H₂⁺ at a bond length of 4 in a spheroidal cavity, lowest σu state: a lower bound from the local energy, built term by term

An electron moves around two fixed nuclei on the z axis: A, of charge 1, at z = −2, and B, of charge 1, at z = 2. Its distances are a from A and b from B. A hard wall confines it to a + b ≤ 12. E is the lowest level with angular momentum 0 about the z axis that is odd in z. In atomic units, without the constant Coulomb energy between A and B,
  H = −∇²/2 + V, with V = −1/a − 1/b.
A large variational calculation gives E ≈ −0.692171 (computed). The task is to prove a lower bound without a basis set.

Use the prolate spheroidal coordinates λ = (a + b)/4 and μ = (a − b)/4, and let p = λ² − μ², so that 1 ≤ λ ≤ 3, −1 ≤ μ ≤ 1 and V = −λ/p. The lowest state is unique and has no nodes beyond those that its symmetry forces, so it is χ times a function of λ and μ that is even in μ, where χ = z. As ∇²χ = 0, ∇²(χf) = χΔf, where Δf = ∇²f + 2∇χ·∇f/χ. Then
  |∇λ|² = (λ² − 1)/(4p), |∇μ|² = (1 − μ²)/(4p), ∇λ·∇μ = 0, Δλ = λ/p − 1/(2λp), Δμ = 1/(2μp) − μ/p.

The local energy of φ = χ exp(−S) is
  W = Hφ/φ = V + ΔS/2 − |∇S|²/2.
For any state ψ of this form, integration by parts gives ⟨ψ|H − W|ψ⟩ = ∫|∇ψ − ψ∇φ/φ|²/2 ≥ 0, so E ≥ inf W (Barta's inequality). Here S must be finite inside the region. It may have cusps, but no kink across a surface, which would add a delta function to W. W is concave in the coefficients of S, so optimizing them is a convex problem with one constraint for each configuration, and only a few constraints are active. Adding a multiple of f to S changes W at the rate Δf/2 − ∇S·∇f. It can raise the best bound by at most its coefficient times the sum of these rates, weighted by the active constraints' Lagrange multipliers. Limits are for ε → 0⁺. Where W diverges, the constraint is that its leading coefficient is not negative, and the rates are those of that coefficient. The rates use the printed coefficients. Multipliers and optimized values are only computed. The multipliers add up to 1, apart from those where W diverges, and negligible ones are left out. “Proved” means that W ≥ the bound, with its denominators cleared, was verified rigorously for all configurations by Bernstein subdivision. Proved bounds are rounded down, and the gaps and their percentages come from the bounds and E as printed.

Start with S = αλ + β ln(3 − λ), for which
  W = −α/(4λp) + (α − 2)λ/(2p) + β/(4λp(3 − λ)) − βλ/(2p(3 − λ)) − β(λ² − 1)/(8p(3 − λ)²) − (α − β/(3 − λ))²(λ² − 1)/(8p).
With β = −0.005 and α = 4, E ≥ −1.65 is proved, which leaves a gap of 0.96 to the computed E.
At the optimum, the active constraints are:
  (1) λ = 2.833, μ = 1 (on the axis, 3.7 from B): multiplier 1
  (2) λ = 1 + ε, μ = 1 (at B): εW → α/8 − β/16 − 1/2, multiplier 6.5
Constraint (1) lies on μ = 1, where
  W = β/(4λ(3 − λ)(λ² − 1)) − βλ/(2(3 − λ)(λ² − 1)) − β/(8(3 − λ)²) − α/(4λ(λ² − 1)) + (α − 2)λ/(2(λ² − 1)) − (α − β/(3 − λ))²/8.

Each new term comes from a scan of simple ones, with constants sized from the variational wave function. Every candidate in turn is added, with all the coefficients roughly optimized, and one is picked by how much of the gap it closes, with a penalty for a long Δf. The other candidates shown are sampled afterwards, favouring those that gain, but leaving out any that beat it or nearly tie. Pairs of the candidates shown are tried too, though some may be skipped. A pair is kept only if it looks clearly better than those tried that include the term picked and have no tiny coefficient. The search also tries dropping a term that it added earlier, or changing any constant in it. These tries are reported only when they are adopted.

Round 1. About 40 candidates are tried for a term γf, including these:
  f = μ⁴/λ², Δf = (10μ²/λ² − μ⁴/λ⁴ − 15μ⁴/λ²)/(2p).
  f = μ²/λ, Δf = 3(1/λ − 2μ²/λ)/(2p).
  f = μ⁴, Δf = (5μ² − 7μ⁴)/p.
  f = λ⁴, Δf = (7λ⁴ − 5λ²)/p.
  f = ln(2 + μ²), Δf = (2(3 − 5μ²)/(2 + μ²) + 4(μ⁴ − μ²)/(2 + μ²)²)/(4p).
  f = λμ², Δf = (3λ − μ²/λ − 3λμ²)/(2p).
With all the coefficients optimized again:
  f | rates at (1), (2) | weighted sum | best γ | bound
  μ⁴/λ² | 0.066, −0.75 | −4.8 | −0.31 | −0.86
  μ²/λ | 0.088, −0.38 | −2.4 | −0.53 | −0.78
  μ⁴ | −0.14, −0.5 | −3.4 | −0.32 | −0.94
  λ⁴ | −62, 0.5 | −59 | −0.040 | −1.29
  ln(2 + μ²) | −0.024, −0.083 | −0.56 | −1.6 | −0.87
  λμ² | −1.0, −0.13 | −1.8 | −0.84 | −1.14
Keep μ²/λ, so that S = αλ + β ln(3 − λ) + γμ²/λ.
With γ = −0.53, β = −0.03 and α = 2.57, E ≥ −0.779 is proved, which leaves a gap of 0.087.
At the optimum, the active constraints are:
  (1) λ = 1.39, μ = 1 (on the axis, 0.78 from B): multiplier 0.6
  (2) λ = 1, μ = 0.67 (between A and B, 0.66 from B): multiplier 0.31
  (3) λ = 2.5, μ = 1 (on the axis, 3.0 from B): multiplier 0.09
Constraint (2) lies on λ = 1, where
  W = γ/4 − γ²μ²/2 + (2α − β + 4γ − 8)/(8(1 − μ²)) − 5γμ²/(4(1 − μ²)).

Round 2. About 35 candidates are tried for a term δf, including these:
  f = ln(λ), Δf = (3 − 1/λ²)/(4p).
  f = λ⁴.
  f = ln(λ² + μ²), Δf = (2 + 3λ² + 3μ²)/(2(λ² + μ²)²).
  f = 1/(1.3 + μ) + 1/(1.3 − μ), Δf = −13000(507 − 745μ² + 100μ⁴)/((100μ² − 169)³(λ² − μ²)).
  f = λμ².
  f = ln(5 + λ²), Δf = (2(5λ² − 3)/(5 + λ²) + 4(λ² − λ⁴)/(5 + λ²)²)/(4p).
  f = λ³, Δf = 3(3λ³ − 2λ)/(2p).
With all the coefficients optimized again:
  f | rates at (1), (2), (3) | weighted sum | best δ | bound
  ln(λ) | −0.18, 0.45, −0.20 | 0.014 | 0.20 | −0.776
  λ⁴ | 1.1, 1.8, −19 | −0.49 | −0.011 | −0.776
  ln(λ² + μ²) | −0.36, 0.92, −0.36 | 0.037 | 0.82 | −0.755
  1/(1.3 + μ) + 1/(1.3 − μ) | −2.9, 1.6, −0.52 | −1.3 | −0.0042 | −0.773
  λμ² | −0.91, 0.78, −0.70 | −0.37 | −0.11 | −0.760
  ln(5 + λ²) | −0.0494, 0.151, −0.207 | −0.0015 | no gain (meaning under about 1% of what is left to gain)
  λ³ | 0.0973, 1.36, −6.74 | −0.13 | −0.020 | −0.776
Some of their pairs, including the one that looked best, as δf + ηg:
  f | g | best δ, η | bound
  ln(λ² + μ²) | λμ² | 0.38, −0.16 | −0.720
  ln(5 + λ²) | λ³ | −0.12, −0.018 | −0.776
  λ⁴ | 1/(1.3 + μ) + 1/(1.3 − μ) | −0.0074, −0.031 | −0.762
  λμ² | λ³ | −0.20, −0.071 | −0.711
Keep λμ² and λ³, so that S = αλ + β ln(3 − λ) + γμ²/λ + δλμ² + ηλ³.
With η = −0.07, δ = −0.2, γ = −0.32, β = −0.99 and α = 2.635, E ≥ −0.7113 is proved, which leaves a gap of 0.019.
At the optimum, the active constraints are:
  (1) λ = 1.578, μ = 0.85 (1.5 from B): multiplier 0.76
  (2) λ = 1, μ = 0.8 (between A and B, 0.40 from B): multiplier 0.24
  (3) λ = 3 − ε, μ = 0 (at the wall, in the midplane): ε²W → −β²/9 − β/9, multiplier 0.046

Round 3. About 25 candidates are tried for a term ζf, including these:
  f = ln(2 + λ² − μ²), Δf = (4(λ² − μ² − λ⁴ + μ⁴)/(2 + λ² − μ²)² − 2(6 − 5λ² − 5μ²)/(2 + λ² − μ²))/(4p).
  f = ln(2 + μ²).
  f = λ/(0.5 + λ), Δf = −(1 − 2λ² − 2λ³)/(λ(1 + 2λ)³(λ² − μ²)).
  f = μ⁴/λ².
  f = μ⁶, Δf = 3(7μ⁴ − 9μ⁶)/(2p).
With all the coefficients optimized again:
  f | rates at (1), (2), (3) | weighted sum | best ζ | bound
  ln(2 + λ² − μ²) | −0.20, 0.45, 0 | −0.044 | −0.20 | −0.7066
  ln(2 + μ²) | −0.018, 0.028, 0 | −0.0070 | −0.36 | −0.7086
  λ/(0.5 + λ) | −0.0377, 0.154, 0 | 0.0083 | 0.65 | −0.7078
  μ⁴/λ² | 0.14, 0.32, 0 | 0.18 | 0.032 | −0.7056
  μ⁶ | 0.20, 1.5, 0 | 0.51 | 0.0054 | −0.7090
Keep μ⁴/λ², so that S = αλ + β ln(3 − λ) + γμ²/λ + δλμ² + ηλ³ + ζμ⁴/λ².
With ζ = 0.03, η = −0.07, δ = −0.195, γ = −0.365, β = −0.99 and α = 2.61, E ≥ −0.7062 is proved, which leaves a gap of 0.014.
At the optimum, the active constraints are:
  (1) λ = 1.604, μ = 0.82 (1.6 from B): multiplier 0.69
  (2) λ = 1, μ = 0.68 (between A and B, 0.64 from B): multiplier 0.25
  (3) λ = 1.35, μ = 1 (on the axis, 0.70 from B): multiplier 0.06
  (4) λ = 1 + ε, μ = 1 (at B): εW → α/8 − β/16 − 3γ/8 − δ/8 − 3ζ/4 + 3η/8 − 1/2, multiplier 0.36
  (5) λ = 3 − ε, μ = 0 (at the wall, in the midplane): ε²W → −β²/9 − β/9, multiplier 0.046

Round 4. About 25 candidates are tried for a term κf, including these:
  f = 1/λ², Δf = −(1/λ⁴ + 1/λ²)/(2p).
  f = ln(0.5 + μ²), Δf = (2(3 − 5μ²)/(0.5 + μ²) + 4(μ⁴ − μ²)/(0.5 + μ²)²)/(4p).
  f = 1/(4 + μ) + 1/(4 − μ), Δf = −4(48 − 79μ² + μ⁴)/((λ² − μ²)(μ² − 16)³).
  f = μ⁴.
  f = ln(λ² + μ²).
  f = ln(4 + μ) + ln(4 − μ), Δf = −3(16 − 27μ² + μ⁴)/(2(λ² − μ²)(μ² − 16)²).
The rates are left out, because not all their weighted sums are reliable.
With all the coefficients optimized again:
  f | best κ | bound
  1/λ² | −0.037 | −0.7027
  ln(0.5 + μ²) | −0.013 | −0.7053
  1/(4 + μ) + 1/(4 − μ) | 0.43 | −0.7054
  μ⁴ | no gain
  ln(λ² + μ²) | 0.33 | −0.7015
  ln(4 + μ) + ln(4 − μ) | −0.24 | −0.7054
Some of their pairs, including the one that looked best, as κf + νg:
  f | g | best κ, ν | bound
  1/λ² | ln(4 + μ) + ln(4 − μ) | −0.12, 5.6 | −0.6969
  ln(λ² + μ²) | ln(4 + μ) + ln(4 − μ) | 0.49, 1.9 | −0.6998
  ln(0.5 + μ²) | 1/(4 + μ) + 1/(4 − μ) | −0.013, 0.18 | −0.7053
  μ⁴ | ln(λ² + μ²) | −0.012, 0.41 | −0.7010
Keep 1/λ² and ln(4 + μ) + ln(4 − μ), so that S = αλ + β ln(3 − λ) + γμ²/λ + δλμ² + ηλ³ + ζμ⁴/λ² + κ/λ² + ν(ln(4 + μ) + ln(4 − μ)).
With ν = 5.5, κ = −0.12, ζ = 0.051, η = −0.047, δ = −0.044, γ = −0.1923, β = −0.82 and α = 2.444, E ≥ −0.6972 is proved, which leaves a gap of 0.0050.
At the optimum, the active constraints are:
  (1) λ = 1.626, μ = 0.83 (1.6 from B): multiplier 0.447
  (2) λ = 1.168, μ = 0.83 (0.68 from B): multiplier 0.44
  (3) λ = 1, μ = 0.27 (between A and B, 1.5 from B): multiplier 0.08
  (4) λ = 2.6, μ = 0.6 (4.0 from B): multiplier 0.03
  (5) λ = 1.01, μ = 1 (on the axis, 0.020 from B): multiplier 0.003

Round 5. About 13 candidates are tried for a term τf, including these:
  f = μ²/(2 + μ²), Δf = (6 − 11μ² − μ⁴)/((2 + μ²)³(λ² − μ²)).
  f = μ⁴.
  f = ln(0.5 + μ²).
  f = μ⁶.
Two more from the sample are left out, because their weighted sums of rates are unreliable.
With all the coefficients optimized again:
  f | rates at (1), (2), (3), (4), (5) | weighted sum | best τ | bound
  μ²/(2 + μ²) | −0.011, −0.032, 0.33, 0.018, −5.5 | −0.0086 | −0.24 | −0.6958
  μ⁴ | 0.11, 0.32, 0.18, 0.084, −50 | 0.057 | 0.055 | −0.6942
  ln(0.5 + μ²) | −0.038, −0.11, 1.2, 0.053, −17 | −0.019 | no gain
  μ⁶ | 0.23, 0.66, 0.028, 0.065, −75 | 0.17 | 0.0071 | −0.6961
Keep μ⁴, so that S = αλ + β ln(3 − λ) + γμ²/λ + δλμ² + ηλ³ + ζμ⁴/λ² + κ/λ² + ν(ln(4 + μ) + ln(4 − μ)) + τμ⁴.
With τ = 0.055, ν = 9, κ = −0.13, ζ = 0, η = −0.058, δ = −0.0053, γ = −0.0095, β = −0.959 and α = 2.4334, E ≥ −0.6943 is proved, which leaves a gap of 0.0021.
At the optimum, the active constraints are:
  (1) λ = 1.111, μ = 0.71 (0.80 from B): multiplier 0.421
  (2) λ = 1.669, μ = 0.73 (1.9 from B): multiplier 0.37
  (3) λ = 1.66, μ = 1 (on the axis, 1.3 from B): multiplier 0.13
  (4) λ = 1.11, μ = 1 (on the axis, 0.22 from B): multiplier 0.07
  (5) λ = 2.7, μ = 0.7 (4.0 from B): multiplier 0.009

Round 6. The term μ²/λ now adds little, as the others alone can reach −0.69421.
Drop it, so that S = αλ + β ln(3 − λ) + δλμ² + ηλ³ + ζμ⁴/λ² + κ/λ² + ν(ln(4 + μ) + ln(4 − μ)) + τμ⁴.
With τ = 0.056, ν = 9.2, κ = −0.134, ζ = −0.001, η = −0.057, δ = −0.0014, β = −0.948 and α = 2.4324, E ≥ −0.6943 is proved, which leaves a gap of 0.0021.
At the optimum, the active constraints are:
  (1) λ = 1.112, μ = 0.71 (0.80 from B): multiplier 0.402
  (2) λ = 1.665, μ = 0.71 (1.9 from B): multiplier 0.37
  (3) λ = 1.67, μ = 1 (on the axis, 1.3 from B): multiplier 0.15
  (4) λ = 1.11, μ = 1 (on the axis, 0.22 from B): multiplier 0.07
  (5) λ = 2.7, μ = 0.7 (4.0 from B): multiplier 0.006
  (6) λ = 2.7, μ = 1 (on the axis, 3.4 from B): multiplier 0.002

Round 7. About 10 candidates are tried for a term γf, including these:
  f = ln(1.5 − μ²), Δf = (2(5μ² − 3)/(1.5 − μ²) + 4(μ⁴ − μ²)/(1.5 − μ²)²)/(4p).
  f = ln(1.1 − μ²), Δf = (2(5μ² − 3)/(1.1 − μ²) + 4(μ⁴ − μ²)/(1.1 − μ²)²)/(4p).
  f = μ⁶.
  f = μ²/(0.5 + μ²), Δf = (3 − 7μ² − 2μ⁴)/((1 + 2μ²)³(λ² − μ²)).
  f = ln(0.5 + μ²).
  f = 1/(1.3 + μ) + 1/(1.3 − μ).
With all the coefficients optimized again:
  f | rates at (1), (2), (3), (4), (5), (6) | weighted sum | best γ | bound
  ln(1.5 − μ²) | −0.52, −0.17, 0.56, 4.3, −0.058, 0.16 | 0.11 | 0.0076 | −0.69379
  ln(1.1 − μ²) | −1.1, −0.34, 2.8, 22, −0.12, 0.79 | 1.4 | 0.00052 | −0.69395
  μ⁶ | 0.78, 0.25, −0.84, −6.5, 0.083, −0.24 | −0.17 | −0.0049 | −0.69361
  μ²/(0.5 + μ²) | 0.0039, 0.0013, −0.062, −0.48, 0.0015, −0.018 | −0.041 | −0.0083 | −0.69390
  ln(0.5 + μ²) | 0.18, 0.057, −0.19, −1.4, 0.022, −0.053 | −0.033 | −0.015 | −0.69380
  1/(1.3 + μ) + 1/(1.3 − μ) | 1.2, 0.38, −1.5, −12, 0.13, −0.43 | −0.44 | −0.0017 | −0.69380
Keep μ⁶, so that S = αλ + β ln(3 − λ) + δλμ² + ηλ³ + ζμ⁴/λ² + κ/λ² + ν(ln(4 + μ) + ln(4 − μ)) + τμ⁴ + γμ⁶.
With γ = −0.005, τ = 0.068, ν = 9.38, κ = −0.134, ζ = −0.0004, η = −0.057, δ = −0.0004, β = −0.949 and α = 2.43, E ≥ −0.69365 is proved, which leaves a gap of 0.0015.

In all, S = 2.43λ − 0.949 ln(3 − λ) − 0.0004λμ² − 0.057λ³ − 0.0004μ⁴/λ² − 0.134/λ² + 9.38(ln(4 + μ) + ln(4 − μ)) + 0.068μ⁴ − 0.005μ⁶
gives E ≥ −0.69365. The gap is 0.15% of the first one. Optimized, all the terms give −0.69361, and leaving out one that was added earlier would give:
  without λμ²: −0.69361
  without λ³: −0.7106
  without μ⁴/λ²: −0.69361
  without 1/λ²: −0.715
  without ln(4 + μ) + ln(4 − μ): −0.724
  without μ⁴: −0.6972